# A lower bound from local energies: 5 electrons in 4 orbitals of the radical [NH]C=O

The radical CH₂NO (SMILES [NH]C=O). Bond lengths in Å: C–H5 1.15. We keep 5 electrons in 4 atom-centred combinations of ROHF/6-31G orbitals of the doublet, and freeze the other 18. They are 1 = sp(C→H5), 2 = s(H5), 3 = p(O), 4 = sp(N). Only the Coulomb integrals (pp|qq) are kept, and the mean field of the others is included in h. Off-diagonal elements of h that are smaller than 30 millihartree are dropped.

H = Σ h_pq E_pq + ½ Σ (pq|rs) (E_pq E_rs − δ_qr E_ps), where E_pq = a†_p↑ a_q↑ + a†_p↓ a_q↓. It is defined by these rounded integrals, in units of 10 millihartree, with h_pq = h_qp and (pq|rs) = (qp|rs) = (rs|pq). Any others are zero.
h11 = −215, h22 = −167, h33 = −207, h44 = −171, h12 = −38, h13 = 15, h14 = 15, h23 = −4, h34 = 3
(11|11) = 83, (11|22) = 48, (11|33) = 36, (11|44) = 34, (22|22) = 79, (22|33) = 26, (22|44) = 24, (33|33) = 77, (33|44) = 23, (44|44) = 72

Proved bounds are rounded outwards, and the gaps between them come from the printed numbers. Means, estimates and other approximate numbers below are rounded one at a time, so a list of them can miss its exact total in the last digit, and one that shows as zero may just be small. The bounds and gains that are used to compare choices come from unrounded coefficients, so a proof with rounded ones can differ from them. Choices that are combined are tuned again together, so their gains do not simply add.

The aim is to bound the lowest energy E with three up and two down electrons from below, using only a guess at the sizes of the ground state's amplitudes.

## A trial state

For an upper bound use a Gutzwiller state ψ. Start from the determinant with these molecular orbitals, given as unnormalized combinations of orbitals 1 to 4:
two electrons in each of (10, 9, −1, −6) and (−1, 1, 10, −1)
one up electron in (2, 4, 1, 10)
Expand it in occupations of the original orbitals, and multiply each term by g_p for every doubly occupied p, with g = (0.9, 0.7, 0.7, 0.5).
Let z1 be the number of electrons in orbital 1 minus one, m1 its up electrons minus its down electrons, and so on. Summing exactly over the determinants of ψ gives, after rounding,
⟨z⟩ ≈ (0.12, −0.11, 0.93, 0.05)
⟨z²⟩ ≈ (0.42, 0.40, 0.93, 0.07)
The off-diagonal elements of h contribute −85.75 to its energy and the rest of H −599.40, both rounded up, so E ≤ −685.15.

## One square for each pair of determinants

Choose any positive number u_I for each determinant I. If H connects I and J by the element t, take the vector v = u_J |I⟩ ± u_I |J⟩, with the sign of t. The nonnegative operator |t| v v†/(u_I u_J) has that same element, and has |t| u_J/u_I and |t| u_I/u_J on its diagonal. Subtracting one of these for every such pair leaves a diagonal operator, with the values
e_I = H_II − Σ_J |H_IJ| u_J/u_I, summed over J ≠ I.
So E is at least the lowest of these local energies, which is Barta's inequality. The off-diagonal elements of H are the h_pq, for an electron that moves between p and q. Measure the local energies from −614, the lowest H_II, and write a determinant by what each orbital holds.

Taking every u = 1 gives Gershgorin's bound.

The lowest local energies are those of these determinants, and of any with the same sum:
|↓↑2↑⟩: 0 − 2·38 − 3·15 − 4 − 3 = −128
|↑↓2↑⟩: 0 − 2·38 − 15 − 4 − 3 = −98
|↓↑↑2⟩: 27 − 2·38 − 3·15 − 3 = −97
So E ≥ −614 − 128 = −742. The mean local energy, weighted by u², is about −36.29.
That mean is the energy of u itself when the signs are ignored, so no choice of u can give a bound above it.

## Improving the guess

Raising u for a determinant raises its own local energy and lowers its neighbours'. So u should grow where the local energy is lowest. Take u to be a product of factors g^f, like a Jastrow factor, where each f is a simple function of the occupations. These are the families to try:
- each orbital's charge: z1, z2, z3, z4
- Gutzwiller factors: z1², z2², z3², z4²
- each orbital's spin: m1, m2, m3, m4
- spins across the strong hops: m1 m2, m1 m3, m1 m4
- charges across the strong hops: z1 z2, z1 z3, z1 z4
- both ends of a strong hop charged: z1² z2², z1² z3², z1² z4²
- other pairs of charges: z2 z3, z2 z4, z3 z4
- other coupled spins: m2 m3, m3 m4
A family is promising if it accounts for much of the variation in the local energy. So each round shows the share of its variance, weighted by u², that a least-squares fit gains from the family. But the bound depends only on the lowest local energies, so a family helps only if it tells those determinants from their neighbours. The last column is the lowest local energy with that family added, when all the g are tuned to make it highest (computed, not proved). We take the best by that column, for up to four rounds. After each choice we tune the g with a preference for values near 1, round them, and then adjust them in steps of 0.01 to raise the bound. That preference, as well as the rounding, can leave the bound below the value in the table.

## Round 1

| family | share of the variance | lowest local energy |
| --- | --- | --- |
| each orbital's charge | 62% | −114.7 |
| Gutzwiller factors | 25% | −96.3 |
| each orbital's spin | 6% | −103.0 |
| spins across the strong hops | 21% | −97.3 |
| charges across the strong hops | 35% | −108.4 |
| both ends of a strong hop charged | 7% | −106.2 |
| other pairs of charges | 34% | −128.0 |
| other coupled spins | 0% | −123.2 |

Take Gutzwiller factors. Tuning, rounding and adjusting the g gives
u = 0.92^(z1²) · 0.89^(z2²) · 1.33^(z3²) · 0.72^(z4²)

The lowest local energies are those of these determinants, and of any with the same sum, where the ratios are shown rounded:
|↓↑2↑⟩: 0 − 76·0.8188 − 30·0.6624 − 15·0.6917 − 4·0.6692 − 3·0.5414 ≈ −96.78
|202↑⟩: 17 − 76·1.2213 − 15·0.7826 − 8·0.8448 − 3·0.5414 ≈ −95.94
|↓↑↑2⟩: 27 − 76·0.8188 − 30·1.2236 − 15·1.2778 − 3·1.8472 ≈ −96.65
So E ≥ −614 − 96.78 = −710.78. The mean local energy, weighted by u², is about −41.44.

## Round 2

| family | share of the variance | lowest local energy |
| --- | --- | --- |
| each orbital's charge | 71% | −87.7 |
| each orbital's spin | 8% | −85.4 |
| spins across the strong hops | 10% | −85.8 |
| charges across the strong hops | 67% | −85.1 |
| both ends of a strong hop charged | 5% | −86.2 |
| other pairs of charges | 25% | −92.8 |
| other coupled spins | 1% | −95.1 |

Take charges across the strong hops. Tuning, rounding and adjusting the g gives
u = 0.75^(z1²) · 0.5^(z2²) · 1.61^(z3²) · 0.76^(z4²) · 0.49^(z1 z2) · 1.11^(z1 z3) · 0.99^(z1 z4)

The lowest local energies are those of these determinants, and of any with the same sum, where the ratios are shown rounded:
|↓↑2↑⟩: 0 − 38·0.8495 − 38·0.6895 − 15·0.6391 − 15·0.5187 − 15·0.4658 − 3·0.4720 − 4·0.3106 ≈ −85.49
|↑022⟩: 24 − 38·1.3650 − 15·2.2355 − 15·0.9412 − 8·1.2422 ≈ −85.46
|22↑0⟩: 121 − 30·3.5446 − 15·4.3371 − 4·7.2943 − 3·1.8894 ≈ −85.24
So E ≥ −614 − 85.5 = −699.5. The mean local energy, weighted by u², is about −56.39.

## Round 3

| family | share of the variance | lowest local energy |
| --- | --- | --- |
| each orbital's charge | 27% | −82.3 |
| each orbital's spin | 22% | −77.6 |
| spins across the strong hops | 24% | −77.4 |
| both ends of a strong hop charged | 1% | −83.4 |
| other pairs of charges | 27% | −82.3 |
| other coupled spins | 1% | −83.6 |

Take spins across the strong hops. Tuning, rounding and adjusting the g gives
u = 0.96^(z1²) · 0.68^(z2²) · 1.94^(z3²) · 0.82^(z4²) · 0.57^(z1 z2) · 1.12^(z1 z3) · 1.04^(z1 z4) · 0.71^(m1 m2) · 0.88^(m1 m3) · 0.9^(m1 m4)

The lowest local energies are those of these determinants, and of any with the same sum, where the ratios are shown rounded:
|↓↑2↑⟩: 0 − 38·0.820 − 38·0.653 − 15·0.542 − 15·0.432 − 15·0.316 − 3·0.432 − 4·0.283 ≈ −77.75
|202↑⟩: 17 − 38·1.2200 − 38·0.9882 − 15·0.4347 − 8·0.3858 − 3·0.3925 ≈ −77.70
|02↑2⟩: 76 − 38·1.4534 − 38·1.1255 − 15·1.1980 − 15·0.9508 − 15·0.7363 − 3·2.1969 − 4·1.4519 ≈ −77.67
So E ≥ −614 − 77.76 = −691.76. The mean local energy, weighted by u², is about −59.26.

## Round 4

| family | share of the variance | lowest local energy |
| --- | --- | --- |
| each orbital's charge | 24% | −74.1 |
| each orbital's spin | 1% | −76.2 |
| both ends of a strong hop charged | 0% | −77.2 |
| other pairs of charges | 24% | −74.1 |
| other coupled spins | 1% | −76.2 |

Take each orbital's charge. Tuning, rounding and adjusting the g gives
u = 1.05^(z1²) · 0.76^(z2²) · 0.9^(z3²) · 0.55^(z4²) · 0.64^(z1 z2) · 1.1^(z1 z3) · 1.03^(z1 z4) · 0.65^(m1 m2) · 0.89^(m1 m3) · 0.93^(m1 m4) · 0.76^(z1) · 0.73^(z2) · 1.87^(z3) · 0.98^(z4)

The lowest local energies are those of these determinants, and of any with the same sum, where the ratios are shown rounded:
|↑022⟩: 24 − 38·1.1713 − 15·2.5446 − 15·0.7631 − 4·0.7815 − 4·0.4168 ≈ −74.92
|20↑2⟩: 44 − 38·1.293 − 38·1.024 − 15·1.310 − 3·3.335 − 4·0.269 ≈ −74.78
|220↑⟩: 149 − 15·5.407 − 15·4.676 − 8·6.437 − 15·1.161 − 3·1.245 ≈ −74.89
So E ≥ −614 − 74.92 = −688.92. The mean local energy, weighted by u², is about −70.57.

## Where the slack is

The bound is about 3.77 below the upper bound. In ψ the squares account for 2.48 of that, and local energies above the lowest for 1.29. A perfect u would make all the local energies equal, and give about −686.57 (computed, not proved), which is the lowest energy if every off-diagonal element of H is made negative. The rest of the way to E is the price of ignoring the signs, which can't all be favourable around every loop of moves.

## Result

So −688.92 ≤ E ≤ −685.15 is proved for this Hamiltonian. The window is 3.77 wide (about 38 millihartree). Diagonalizing in floating point gives E ≈ −685.25, which isn't part of the proof.

# The same method for 6 electrons in 5 orbitals of the molecule N=CN=O with its N1–C–N3–O dihedral at 30°

The molecule CH₂N₂O (SMILES N=CN=O, with its heavy atoms numbered from the left), turned about its C–N3 bond so that the dihedral N1–C–N3–O is 30° (from 69°). Bond lengths in Å: N1–C 1.28; N3–O 1.21. We keep 6 electrons in 5 atom-centred combinations of RHF/6-31G* orbitals, and freeze the other 24. They are 1 = p(N3), 2 = p(O), 3 = sp(N3), 4 = p(N1), 5 = p(C). Only the Coulomb integrals (pp|qq) and the larger exchange integrals (pq|pq) are kept, and the mean field of the others is included in h. Off-diagonal elements of h that are smaller than 20 millihartree are dropped.

H = Σ h_pq E_pq + ½ Σ (pq|rs) (E_pq E_rs − δ_qr E_ps), where E_pq = a†_p↑ a_q↑ + a†_p↓ a_q↓. It is defined by these rounded integrals, in units of 5 millihartree, with h_pq = h_qp and (pq|rs) = (qp|rs) = (rs|pq). Any others are zero.
h11 = −549, h22 = −443, h33 = −567, h44 = −340, h55 = −393, h12 = −34, h15 = −26, h34 = −5, h35 = 16, h45 = −32
(11|11) = 152, (11|22) = 79, (11|33) = 133, (11|44) = 46, (11|55) = 68, (22|22) = 161, (22|33) = 70, (22|44) = 37, (22|55) = 43, (33|33) = 159, (33|44) = 42, (33|55) = 64, (44|44) = 144, (44|55) = 72, (55|55) = 126
(13|13) = 14

The aim is to bound the lowest energy E with three up and three down electrons from below, using only a guess at the sizes of the ground state's amplitudes.

## A trial state

For an upper bound use a Gutzwiller state ψ. Start from the determinant with these molecular orbitals, given as unnormalized combinations of orbitals 1 to 5:
two electrons in each of (10, 20, 0, −2, 1), (0, 0, 10, 1, −1) and (4, −1, −1, 20, 13)
Expand it in occupations of the original orbitals, and multiply each term by g_p for every doubly occupied p, with g = (0.85, 0.4, 0.75, 0.45, 0.9).
Summing exactly over the determinants of ψ gives, after rounding,
⟨z⟩ ≈ (−0.13, 0.17, 0.96, 0.07, −0.06)
⟨z²⟩ ≈ (0.31, 0.30, 0.96, 0.30, 0.33)
The off-diagonal elements of h contribute −133.959 to its energy and the rest of H −1709.975, both rounded up, so E ≤ −1843.93.

## One square for each pair of determinants

The off-diagonal elements of H are the h_pq, for an electron that moves between p and q, and the exchange integrals (pq|pq), for two opposite spins that change places or a pair that moves. Measure the local energies from −1751, the lowest H_II, and write a determinant by what each orbital holds.

Taking every u = 1 gives Gershgorin's bound.

The lowest local energies are those of these determinants, and of any with the same sum:
|↑↓2↑↓⟩: 0 − 2·34 − 2·32 − 2·26 − 16 − 5 = −205
|↑↓2↓↑⟩: 0 − 2·34 − 2·32 − 16 − 5 = −153
|022↑↓⟩: 42 − 2·34 − 2·32 − 26 − 16 − 14 − 5 = −151
So E ≥ −1751 − 205 = −1956. The mean local energy, weighted by u², is about −18.04.

## Improving the guess

Take u to be a product of factors g^f, like a Jastrow factor, where each f is a simple function of the occupations. These are the families to try:
- each orbital's charge: z1, z2, z3, z4, z5
- Gutzwiller factors: z1², z2², z3², z4², z5²
- spins across the strong hops: m1 m2, m1 m5, m3 m5, m4 m5
- charges across the strong hops: z1 z2, z1 z5, z3 z5, z4 z5
- both ends of a strong hop charged: z1² z2², z1² z5², z3² z5², z4² z5²
- other pairs of charges: z1 z3, z1 z4, z2 z3, z2 z5, z3 z4
- other coupled spins: m1 m3, m3 m4
The last column is the lowest local energy with that family added, when all the g are tuned to make it highest (computed, not proved).

## Round 1

| family | share of the variance | lowest local energy |
| --- | --- | --- |
| each orbital's charge | 43% | −190.2 |
| Gutzwiller factors | 35% | −151.7 |
| spins across the strong hops | 16% | −142.5 |
| charges across the strong hops | 30% | −174.7 |
| both ends of a strong hop charged | 18% | −158.3 |
| other pairs of charges | 33% | −205.0 |
| other coupled spins | 1% | −198.2 |

Take spins across the strong hops. Tuning, rounding and adjusting the g gives
u = 0.88^(m1 m2) · 0.88^(m1 m5) · 1.45^(m3 m5) · 0.79^(m4 m5)

The lowest local energies are those of these determinants, and of any with the same sum, where the ratios are shown rounded:
|↑↓2↑↓⟩: 0 − 80·0.6952 − 68·0.7744 − 52·0.6118 − 5·0.5448 ≈ −142.81
|↑↓2↓↑⟩: 0 − 80·0.8977 − 68·1.0000 − 5·0.5448 ≈ −142.54
|02202⟩: 99 − 120·1.1364 − 64·1.2658 − 24·1.0000 ≈ −142.38
So E ≥ −1751 − 142.82 = −1893.82. The mean local energy, weighted by u², is about −25.30.

## Round 2

| family | share of the variance | lowest local energy |
| --- | --- | --- |
| each orbital's charge | 39% | −123.0 |
| Gutzwiller factors | 16% | −129.7 |
| charges across the strong hops | 41% | −130.0 |
| both ends of a strong hop charged | 9% | −129.3 |
| other pairs of charges | 31% | −121.3 |
| other coupled spins | 2% | −138.5 |

Take other pairs of charges. Tuning, rounding and adjusting the g gives
u = 0.72^(m1 m2) · 0.89^(m1 m5) · 0.69^(m4 m5) · 1.01^(z1 z3) · 1.19^(z1 z4) · 1.2^(z2 z3) · 1.02^(z2 z5) · 1.15^(z3 z4)

The lowest local energies are those of these determinants, and of any with the same sum, where the ratios are shown rounded:
|↑↓2↓↑⟩: 0 − 34·0.961 − 32·0.892 − 34·0.681 − 32·0.674 − 16·0.775 − 5·0.690 ≈ −121.79
|2↑↑↓↓⟩: 28 − 26·2.0129 − 34·1.1236 − 16·1.4638 − 16·1.4349 − 5·1.4848 − 5·1.0696 ≈ −121.69
|022↑↓⟩: 42 − 34·1.3135 − 34·1.0404 − 32·0.7283 − 32·0.6537 − 26·0.6832 − 14·0.6944 − 16·0.5924 − 5·0.4880 ≈ −121.66
So E ≥ −1751 − 121.79 = −1872.79. The mean local energy, weighted by u², is about −45.74.

## Round 3

| family | share of the variance | lowest local energy |
| --- | --- | --- |
| each orbital's charge | 32% | −108.0 |
| Gutzwiller factors | 10% | −110.5 |
| charges across the strong hops | 37% | −114.3 |
| both ends of a strong hop charged | 3% | −114.6 |
| other coupled spins | 2% | −119.9 |

Take each orbital's charge. Tuning, rounding and adjusting the g gives
u = 0.66^(m1 m2) · 0.89^(m1 m5) · 0.83^(m3 m5) · 0.7^(m4 m5) · 0.72^(z1 z3) · 1.09^(z1 z4) · 0.88^(z2 z3) · 1.18^(z2 z5) · 1.33^(z3 z4) · 0.97^(z1) · 2.21^(z3) · 0.64^(z4) · 0.73^(z5)

The lowest local energies are those of these determinants, and of any with the same sum, where the ratios are shown rounded:
|↑↑2↓↓⟩: 0 − 26·2.0136 − 26·1.8430 − 16·0.4200 − 5·0.3434 ≈ −108.71
|2↑↑↓↓⟩: 28 − 16·2.585 − 34·1.158 − 26·1.352 − 5·2.034 − 16·0.544 − 5·0.391 ≈ −108.71
|02↑↓2⟩: 159 − 68·1.2455 − 16·4.4796 − 26·1.5002 − 26·1.0671 − 32·0.8212 − 5·3.4589 − 5·0.1634 ≈ −108.51
So E ≥ −1751 − 108.72 = −1859.72. The mean local energy, weighted by u², is about −75.94.

## Round 4

| family | share of the variance | lowest local energy |
| --- | --- | --- |
| Gutzwiller factors | 12% | −104.9 |
| charges across the strong hops | 17% | −105.6 |
| both ends of a strong hop charged | 1% | −104.5 |
| other coupled spins | 1% | −107.4 |

Take both ends of a strong hop charged. Tuning, rounding and adjusting the g gives
u = 0.63^(m1 m2) · 0.9^(m1 m5) · 0.85^(m3 m5) · 0.71^(m4 m5) · 0.81^(z1 z3) · 1.03^(z1 z4) · 1.07^(z2 z3) · 1.22^(z2 z5) · 1.2^(z3 z4) · 1.03^(z1) · 1.05^(z2) · 2^(z3) · 0.64^(z4) · 0.71^(z5) · 1.02^(z1² z2²) · 1.02^(z1² z5²) · 0.87^(z3² z5²) · 1.11^(z4² z5²)

The lowest local energies are those of these determinants, and of any with the same sum, where the ratios are shown rounded:
|↑↓2↓↑⟩: 0 − 34·0.9615 − 32·0.8241 − 32·0.7043 − 34·0.5302 − 16·0.2801 − 5·0.2673 ≈ −105.44
|2↑↑↓↓⟩: 28 − 16·2.4240 − 34·1.1327 − 26·1.3099 − 5·2.4518 − 16·0.4656 − 5·0.4060 ≈ −105.09
|022↑↓⟩: 42 − 34·1.28400 − 34·1.04004 − 32·0.81245 − 32·0.60201 − 26·0.58329 − 16·0.23744 − 14·0.23166 − 5·0.19645 ≈ −105.47
So E ≥ −1751 − 105.48 = −1856.48. The mean local energy, weighted by u², is about −75.09.

## Where the slack is

The bound is about 12.55 below the upper bound. In ψ the squares account for 7.28 of that, and local energies above the lowest for 5.26. Rounding accounts for the remaining 0.01. A perfect u would make all the local energies equal, and give about −1845.42 (computed, not proved), which is the lowest energy if every off-diagonal element of H is made negative. The rest of the way to E is the price of ignoring the signs, which can't all be favourable around every loop of moves.

## Result

So −1856.48 ≤ E ≤ −1843.93 is proved for this Hamiltonian. The window is 12.55 wide (about 63 millihartree). Diagonalizing in floating point gives E ≈ −1844.87, which isn't part of the proof.

# The same method for 6 electrons in 5 orbitals of the molecule N=CN=O with its N1–C–N3–O dihedral at 90°

The molecule CH₂N₂O (SMILES N=CN=O, with its heavy atoms numbered from the left), turned about its C–N3 bond so that the dihedral N1–C–N3–O is 90° (from 69°). Bond lengths in Å: N1–C 1.28; N3–O 1.21. We keep 6 electrons in 5 atom-centred combinations of RHF/6-31G* orbitals, and freeze the other 24. They are 1 = p(N3), 2 = p(O), 3 = sp(N3), 4 = p(N1), 5 = p(C). Only the Coulomb integrals (pp|qq) and the larger exchange integrals (pq|pq) are kept, and the mean field of the others is included in h. Off-diagonal elements of h that are smaller than 20 millihartree are dropped.

H = Σ h_pq E_pq + ½ Σ (pq|rs) (E_pq E_rs − δ_qr E_ps), where E_pq = a†_p↑ a_q↑ + a†_p↓ a_q↓. It is defined by these rounded integrals, in units of 5 millihartree, with h_pq = h_qp and (pq|rs) = (qp|rs) = (rs|pq). Any others are zero.
h11 = −542, h22 = −435, h33 = −569, h44 = −349, h55 = −395, h12 = −35, h15 = −5, h34 = −6, h35 = 28, h45 = −33
(11|11) = 149, (11|22) = 78, (11|33) = 133, (11|44) = 47, (11|55) = 67, (22|22) = 160, (22|33) = 70, (22|44) = 34, (22|55) = 44, (33|33) = 163, (33|44) = 44, (33|55) = 65, (44|44) = 142, (44|55) = 72, (55|55) = 126
(13|13) = 14

The aim is to bound the lowest energy E with three up and three down electrons from below, using only a guess at the sizes of the ground state's amplitudes.

## A trial state

For an upper bound use a Gutzwiller state ψ. Start from the determinant with these molecular orbitals, given as unnormalized combinations of orbitals 1 to 5:
two electrons in each of (11, 20, 0, 0, 0), (0, 0, 20, 2, −3) and (1, 0, 0, 20, 12)
Expand it in occupations of the original orbitals, and multiply each term by g_p for every doubly occupied p, with g = (0.85, 0.45, 0.65, 0.5, 0.9).
Summing exactly over the determinants of ψ gives, after rounding,
⟨z⟩ ≈ (−0.15, 0.16, 0.90, 0.17, −0.07)
⟨z²⟩ ≈ (0.31, 0.31, 0.90, 0.34, 0.35)
The off-diagonal elements of h contribute −141.69 to its energy and the rest of H −1700.54, both rounded up, so E ≤ −1842.23.

## One square for each pair of determinants

The off-diagonal elements of H are the h_pq, for an electron that moves between p and q, and the exchange integrals (pq|pq), for two opposite spins that change places or a pair that moves. Measure the local energies from −1744, the lowest H_II, and write a determinant by what each orbital holds.

Taking every u = 1 gives Gershgorin's bound.

The lowest local energies are those of these determinants, and of any with the same sum:
|↑↓2↑↓⟩: 0 − 2·35 − 2·33 − 28 − 2·5 − 6 = −180
|↑↓2↓↑⟩: 0 − 2·35 − 2·33 − 28 − 6 = −170
|↑↓220⟩: 44 − 2·35 − 2·33 − 2·28 − 5 = −153
So E ≥ −1744 − 180 = −1924. The mean local energy, weighted by u², is about −16.16.

## Improving the guess

Take u to be a product of factors g^f, like a Jastrow factor, where each f is a simple function of the occupations. These are the families to try:
- each orbital's charge: z1, z2, z3, z4, z5
- Gutzwiller factors: z1², z2², z3², z4², z5²
- spins across the strong hops: m1 m2, m3 m5, m4 m5
- charges across the strong hops: z1 z2, z3 z5, z4 z5
- both ends of a strong hop charged: z1² z2², z3² z5², z4² z5²
- other pairs of charges: z1 z3, z1 z4, z1 z5, z2 z3, z2 z5
- other coupled spins: m1 m3, m1 m5, m3 m4
The last column is the lowest local energy with that family added, when all the g are tuned to make it highest (computed, not proved).

## Round 1

| family | share of the variance | lowest local energy |
| --- | --- | --- |
| each orbital's charge | 33% | −159.5 |
| Gutzwiller factors | 35% | −136.4 |
| spins across the strong hops | 18% | −141.6 |
| charges across the strong hops | 29% | −153.2 |
| both ends of a strong hop charged | 17% | −155.5 |
| other pairs of charges | 23% | −174.0 |
| other coupled spins | 1% | −162.1 |

Take Gutzwiller factors. Tuning, rounding and adjusting the g gives
u = 1.04^(z1²) · 0.76^(z2²) · 1.86^(z3²) · 1.15^(z4²) · 0.74^(z5²)

The lowest local energies are those of these determinants, and of any with the same sum, where the ratios are shown rounded:
|↑↓220⟩: 44 − 66·1.1751 − 70·0.7904 − 56·0.7265 − 5·1.4054 ≈ −136.60
|↑↓↑↓2⟩: 73 − 28·2.5135 − 70·0.7904 − 33·1.5541 − 12·2.1390 − 5·1.4054 ≈ −136.69
|↑↓↓↑2⟩: 87 − 28·2.5135 − 70·0.7904 − 33·1.5541 − 12·2.1390 − 14·1.0000 − 5·1.4054 ≈ −136.69
So E ≥ −1744 − 136.69 = −1880.69. The mean local energy, weighted by u², is about −11.48.

## Round 2

| family | share of the variance | lowest local energy |
| --- | --- | --- |
| each orbital's charge | 30% | −116.2 |
| spins across the strong hops | 8% | −130.7 |
| charges across the strong hops | 44% | −113.0 |
| both ends of a strong hop charged | 2% | −125.4 |
| other pairs of charges | 10% | −127.3 |
| other coupled spins | 3% | −132.6 |

Take charges across the strong hops. Tuning, rounding and adjusting the g gives
u = 0.63^(z1²) · 0.47^(z2²) · 1.6^(z3²) · 0.5^(z4²) · 0.54^(z5²) · 0.39^(z1 z2) · 0.84^(z3 z5) · 0.39^(z4 z5)

The lowest local energies are those of these determinants, and of any with the same sum, where the ratios are shown rounded:
|↑↓2↑↓⟩: 0 − 70·0.7592 − 33·0.8242 − 33·0.5815 − 28·0.3375 − 5·0.4050 − 6·0.3125 − 5·0.2858 ≈ −114.31
|↑↓↑2↓⟩: 84 − 28·2.6374 − 70·0.7592 − 33·1.0800 − 6·3.2000 − 28·0.4011 − 5·0.8723 − 5·0.1327 ≈ −114.09
|22200⟩: 220 − 10·16.234 − 56·2.493 − 12·2.692 ≈ −114.25
So E ≥ −1744 − 114.32 = −1858.32. The mean local energy, weighted by u², is about −71.25.

## Round 3

| family | share of the variance | lowest local energy |
| --- | --- | --- |
| each orbital's charge | 20% | −106.4 |
| spins across the strong hops | 41% | −111.1 |
| both ends of a strong hop charged | 2% | −111.3 |
| other pairs of charges | 22% | −102.9 |
| other coupled spins | 11% | −112.4 |

Take other pairs of charges. Tuning, rounding and adjusting the g gives
u = 0.57^(z1²) · 0.47^(z2²) · 1.49^(z3²) · 0.46^(z4²) · 0.49^(z5²) · 0.44^(z1 z2) · 0.81^(z3 z5) · 0.34^(z4 z5) · 0.98^(z1 z3) · 0.93^(z1 z4) · 0.81^(z1 z5) · 1.3^(z2 z3) · 0.92^(z2 z5)

The lowest local energies are those of these determinants, and of any with the same sum, where the ratios are shown rounded:
|↑↓2↑↓⟩: 0 − 35·0.80768 − 33·0.81845 − 33·0.53698 − 35·0.45899 − 28·0.32886 − 5·0.41718 − 6·0.30872 − 5·0.28500 ≈ −103.63
|022↑↓⟩: 41 − 70·1.2381 − 33·0.7748 − 33·0.5672 − 28·0.2816 − 5·0.4974 − 14·0.1146 − 6·0.2502 ≈ −103.43
|20220⟩: 146 − 70·2.0626 − 66·1.1567 − 56·0.4406 − 10·0.4191 ≈ −103.59
So E ≥ −1744 − 103.64 = −1847.64. The mean local energy, weighted by u², is about −75.87.

## Round 4

| family | share of the variance | lowest local energy |
| --- | --- | --- |
| each orbital's charge | 0% | −102.9 |
| spins across the strong hops | 56% | −101.1 |
| both ends of a strong hop charged | 4% | −100.9 |
| other coupled spins | 15% | −102.1 |

Take both ends of a strong hop charged. Tuning, rounding and adjusting the g gives
u = 0.47^(z1²) · 0.4^(z2²) · 1.44^(z3²) · 0.44^(z4²) · 0.48^(z5²) · 0.49^(z1 z2) · 0.8^(z3 z5) · 0.31^(z4 z5) · 1.03^(z1 z3) · 0.94^(z1 z4) · 0.85^(z1 z5) · 1.36^(z2 z3) · 0.96^(z2 z5) · 1.6^(z1² z2²) · 0.83^(z3² z5²) · 1.16^(z4² z5²)

The lowest local energies are those of these determinants, and of any with the same sum, where the ratios are shown rounded:
|↑↓2↑↓⟩: 0 − 35·0.8106 − 33·0.8199 − 33·0.5248 − 35·0.4649 − 28·0.3333 − 6·0.3056 − 5·0.2836 − 5·0.1711 ≈ −102.46
|↑↓220⟩: 44 − 66·1.21961 − 35·0.76349 − 56·0.37266 − 35·0.49358 − 5·0.26050 ≈ −102.66
|02202⟩: 111 − 66·1.795 − 70·1.162 − 12·0.512 − 10·0.530 − 14·0.166 ≈ −102.58
So E ≥ −1744 − 102.67 = −1846.67. The mean local energy, weighted by u², is about −78.52.

## Where the slack is

The bound is about 4.44 below the upper bound. In ψ the squares account for 2.76 of that, and local energies above the lowest for 1.67. Rounding accounts for the remaining 0.01. A perfect u would make all the local energies equal, and give about −1842.95 (computed, not proved), which is the lowest energy if every off-diagonal element of H is made negative. The rest of the way to E is the price of ignoring the signs, which can't all be favourable around every loop of moves.

## Result

So −1846.67 ≤ E ≤ −1842.23 is proved for this Hamiltonian. The window is 4.44 wide (about 22 millihartree). Diagonalizing in floating point gives E ≈ −1842.89, which isn't part of the proof.